The cost of spin 29/2 in Sb¹⁸⁺

In atomic units and in the continuum, 33 electrons around a fixed charge 51 have H = Σ (pᵢ²/2 − 51/rᵢ) + Σ 1/rᵢⱼ, with 528 pairs. E is the lowest energy, and E′ the lowest with 31 spins up and 2 down (total spin at least 29/2). Bound Δ = E′ − E.

Final and intermediate bounds are rounded outwards (lower ones down, upper ones up), with their coefficients rounded in the safe direction. Percentages come from the printed numbers.

1. Bare shells. Each spin has n² places at −2601/(2n²). Freely filled, the shells hold 2, 8, 18, 5. At spin 29/2 they hold 1, 4, 9, 16, 1 up and 1, 1 down. Without repulsion,
E ≥ −(2601/2)·(2 + 8/4 + 18/9 + 5/16) = −262701/32 ≥ −8210,
E′ ≥ −(2601/2)·(2 + 5/4 + 9/9 + 16/16 + 1/25) ≥ −6880.

2. Screened shells. Let v = δ/(e^(δr) − 1). Lowering the centrifugal 1/r² to v² + δv makes −51v solvable (Eckart), with levels −(51/n − nδ/2)²/2 for all ℓ < n. Once n²δ ≥ 102 a level counts as 0, which is higher. The two fillings give at least
S = −(51 − δ/2)² − 4(51/2 − δ)² − 9(17 − 3δ/2)² = −7803 + 714δ − 49δ²/2, if δ ≥ 51/8, which unbinds n = 4 and leaves 5 of the 33 at zero energy;
S′ = −(51 − δ/2)² − (5/2)(51/2 − δ)² − (9/2)(17 − 3δ/2)² − 8(51/4 − 2δ)² = −54621/8 + 816δ − 359δ²/8, if δ ≥ 4.08, which unbinds n = 5 and leaves 1 of the 33 at zero energy.
A cloud with potential Q(1/r − v) turns p²/2 − 51/r into Q/51 of the screened operator plus 1 − Q/51 of the bare one, and each is filled separately.

3. Onsager's inequality. The kernel (1 − e^(−μr))/r < 1/r is positive definite, and completing its square about a potential u(r)/r with u(0) = 0 gives Σ 1/rᵢⱼ ≥ Σ u(rᵢ)/rᵢ − ½∫(u′² + u″²/μ²)dr − 33μ/2. For u = Q(1 − rv) the integral term is Q²(δ + δ³/(5μ²))(15 − π²)/36, and (15 − π²)/36 < 1/7. Here and below, the rows show each energy's best Q from a scan of integers, and one other.
Q = 33, μ = 1.6δ: E ≥ (11/17)S − (6/17)·8210 − (1089/7 + 1089/(35·1.6²) + 33·1.6/2)δ ≥ −7947 + 267.8δ − 15.86δ², at least −6817 for δ = 8.4.
Q = 37, μ = 1.7δ: E ≥ (37/51)S − (14/51)·8210 − (1369/7 + 1369/(35·1.7²) + 33·1.7/2)δ ≥ −7915 + 280.8δ − 17.78δ², at least −6807 for δ = 7.9.
Q = 33, μ = 1.6δ: E′ ≥ (11/17)S′ − (6/17)·6880 − (1089/7 + 1089/(35·1.6²) + 33·1.6/2)δ ≥ −6847 + 333.8δ − 29.04δ², at least −5888 for δ = 5.7.
Q = 38, μ = 1.7δ: E′ ≥ (38/51)S′ − (13/51)·6880 − (1444/7 + 1444/(35·1.7²) + 33·1.7/2)δ ≥ −6841 + 359.3δ − 33.44δ², at least −5876 for δ = 5.4.

4. Trial states. For this bound, take the fillings 1s² 2p⁶ 2s² 3d¹⁰ 3s² 3p⁶ 4f⁵ and 1s² 2p⁴ 2s¹ 3d⁵ 3s¹ 3p³ 4f⁷ 4s¹ 4p³ 4d⁵ 5s¹, which needn't be the atom's own. Average over determinants and drop exchange. By Newton's theorem each pair repels by at most ⟨1/r⟩ of its later member, so each subshell sees a point charge Z* and can be hydrogenic. Within a nodeless one there is a further factor 1 − C(4n, 2n)/16ⁿ, at most 5/8 for 1s, 0.73 for 2p, 0.78 for 3d and 0.81 for 4f. Some combination of hydrogenic 1s, 2s, 3s, 4s and 5s is orthogonal to the 1s, 2s, 3s and 4s already chosen, and serves as 5s with energy at most −Z*²/50; likewise for 2s, 3s, 3p, 4s, 4p and 4d.
1s²: Z* = 51 − 5/16 = 50.6875, energy −2·50.6875²/2 ≤ −2569
2p⁶: Z* = 51 − 2 − 2.5·0.73 = 47.175, energy −6·47.175²/8 ≤ −1669
2s²: Z* = 51 − 8 − 0.5 = 42.5, energy −2·42.5²/8 ≤ −451
3d¹⁰: Z* = 51 − 10 − 4.5·0.78 = 37.49, energy −10·37.49²/18 ≤ −780
3s²: Z* = 51 − 20 − 0.5 = 30.5, energy −2·30.5²/18 ≤ −103
3p⁶: Z* = 51 − 22 − 2.5 = 26.5, energy −6·26.5²/18 ≤ −234
4f⁵: Z* = 51 − 28 − 2·0.81 = 21.38, energy −5·21.38²/32 ≤ −71
The sum gives E ≤ −5877.
1s²: Z* = 51 − 5/16 = 50.6875, energy −2·50.6875²/2 ≤ −2569
2p⁴ (3↑, 1↓): Z* = 51 − 2 − 1.5·0.73 = 47.905, energy −4·47.905²/8 ≤ −1147
2s¹ (1↑, 0↓): Z* = 51 − 6 = 45, energy −45²/8 ≤ −253
3d⁵ (5↑, 0↓): Z* = 51 − 7 − 2·0.78 = 42.44, energy −5·42.44²/18 ≤ −500
3s¹ (1↑, 0↓): Z* = 51 − 12 = 39, energy −39²/18 ≤ −84
3p³ (3↑, 0↓): Z* = 51 − 13 − 1 = 37, energy −3·37²/18 ≤ −228
4f⁷ (7↑, 0↓): Z* = 51 − 16 − 3·0.81 = 32.57, energy −7·32.57²/32 ≤ −232
4s¹ (1↑, 0↓): Z* = 51 − 23 = 28, energy −28²/32 ≤ −24
4p³ (3↑, 0↓): Z* = 51 − 24 − 1 = 26, energy −3·26²/32 ≤ −63
4d⁵ (5↑, 0↓): Z* = 51 − 27 − 2 = 22, energy −5·22²/32 ≤ −75
5s¹ (1↑, 0↓): Z* = 51 − 32 = 19, energy −19²/50 ≤ −7.2
The sum is −5182.2, and rounding up, E′ ≤ −5182.

Result: Δ ≥ 5877 − 5876 = 1 and Δ ≤ 6807 − 5182 = 1625. So the ground state of Sb¹⁸⁺ has spin at most 27/2. The bare shells alone give Δ ≥ −1003, so the proof needs the screening. The interval from 1 to 1625 is 122% as wide as the bare value of Δ, which step 1 puts at 8210 − 6880 = 1330. A numerical mean field gives −6184 and −5404, so Δ ≈ 780 (uncertified).

Second case. The cost of spin 29/2 in Rn⁵³⁺. 33 electrons around a fixed charge 86 have H = Σ (pᵢ²/2 − 86/rᵢ) + Σ 1/rᵢⱼ, with 528 pairs.

1. Bare shells. Each spin has n² places at −3698/n². Freely filled, the shells hold 2, 8, 18, 5. At spin 29/2 they hold 1, 4, 9, 16, 1 up and 1, 1 down. Without repulsion,
E ≥ −3698·(2 + 8/4 + 18/9 + 5/16) = −186749/8 ≥ −23344,
E′ ≥ −3698·(2 + 5/4 + 9/9 + 16/16 + 1/25) ≥ −19563.

2. Screened shells. The two fillings give at least
S = −(86 − δ/2)² − 4(43 − δ)² − 9(86/3 − 3δ/2)² = −22188 + 1204δ − 49δ²/2, if δ ≥ 43/4, which unbinds n = 4 and leaves 5 of the 33 at zero energy;
S′ = −(86 − δ/2)² − (5/2)(43 − δ)² − (9/2)(86/3 − 3δ/2)² − 8(43/2 − 2δ)² = −38829/2 + 1376δ − 359δ²/8, if δ ≥ 6.88, which unbinds n = 5 and leaves 1 of the 33 at zero energy.

3. Onsager's inequality. The kernel (1 − e^(−μr))/r < 1/r is positive definite, and completing its square about a potential u(r)/r with u(0) = 0 gives Σ 1/rᵢⱼ ≥ Σ u(rᵢ)/rᵢ − ½∫(u′² + u″²/μ²)dr − 33μ/2.
Q = 33, μ = 1.6δ: E ≥ (33/86)S − (53/86)·23344 − (1089/7 + 1089/(35·1.6²) + 33·1.6/2)δ ≥ −22901 + 267.8δ − 9.402δ², at least −20995 for δ = 14.
Q = 37, μ = 1.7δ: E ≥ (37/86)S − (49/86)·23344 − (1369/7 + 1369/(35·1.7²) + 33·1.7/2)δ ≥ −22847 + 280.8δ − 10.55δ², at least −20980 for δ = 13.
Q = 33, μ = 1.6δ: E′ ≥ (33/86)S′ − (53/86)·19563 − (1089/7 + 1089/(35·1.6²) + 33·1.6/2)δ ≥ −19507 + 333.8δ − 17.22δ², at least −17890 for δ = 9.7.
Q = 37, μ = 1.7δ: E′ ≥ (37/86)S′ − (49/86)·19563 − (1369/7 + 1369/(35·1.7²) + 33·1.7/2)δ ≥ −19500 + 354.8δ − 19.31δ², at least −17871 for δ = 9.2.

4. Trial states.
1s²: Z* = 86 − 5/16 = 85.6875, energy −2·85.6875²/2 ≤ −7342
2p⁶: Z* = 86 − 2 − 2.5·0.73 = 82.175, energy −6·82.175²/8 ≤ −5064
2s²: Z* = 86 − 8 − 0.5 = 77.5, energy −2·77.5²/8 ≤ −1501
3d¹⁰: Z* = 86 − 10 − 4.5·0.78 = 72.49, energy −10·72.49²/18 ≤ −2919
3s²: Z* = 86 − 20 − 0.5 = 65.5, energy −2·65.5²/18 ≤ −476
3p⁶: Z* = 86 − 22 − 2.5 = 61.5, energy −6·61.5²/18 ≤ −1260
4f⁵: Z* = 86 − 28 − 2·0.81 = 56.38, energy −5·56.38²/32 ≤ −496
The sum gives E ≤ −19058.
1s²: Z* = 86 − 5/16 = 85.6875, energy −2·85.6875²/2 ≤ −7342
2p⁴ (3↑, 1↓): Z* = 86 − 2 − 1.5·0.73 = 82.905, energy −4·82.905²/8 ≤ −3436
2s¹ (1↑, 0↓): Z* = 86 − 6 = 80, energy −80²/8 = −800
3d⁵ (5↑, 0↓): Z* = 86 − 7 − 2·0.78 = 77.44, energy −5·77.44²/18 ≤ −1665
3s¹ (1↑, 0↓): Z* = 86 − 12 = 74, energy −74²/18 ≤ −304
3p³ (3↑, 0↓): Z* = 86 − 13 − 1 = 72, energy −3·72²/18 = −864
4f⁷ (7↑, 0↓): Z* = 86 − 16 − 3·0.81 = 67.57, energy −7·67.57²/32 ≤ −998
4s¹ (1↑, 0↓): Z* = 86 − 23 = 63, energy −63²/32 ≤ −124
4p³ (3↑, 0↓): Z* = 86 − 24 − 1 = 61, energy −3·61²/32 ≤ −348
4d⁵ (5↑, 0↓): Z* = 86 − 27 − 2 = 57, energy −5·57²/32 ≤ −507
5s¹ (1↑, 0↓): Z* = 86 − 32 = 54, energy −54²/50 ≤ −58
The sum gives E′ ≤ −16446.

Result: Δ ≥ 19058 − 17871 = 1187 and Δ ≤ 20980 − 16446 = 4534. So the ground state of Rn⁵³⁺ has spin at most 27/2. The bare shells alone give Δ ≥ −505, so the proof needs the screening. The interval from 1187 to 4534 is 88.5% as wide as the bare value of Δ, which step 1 puts at 23344 − 19563 = 3781. A numerical mean field gives −19730 and −16926, so Δ ≈ 2804 (uncertified).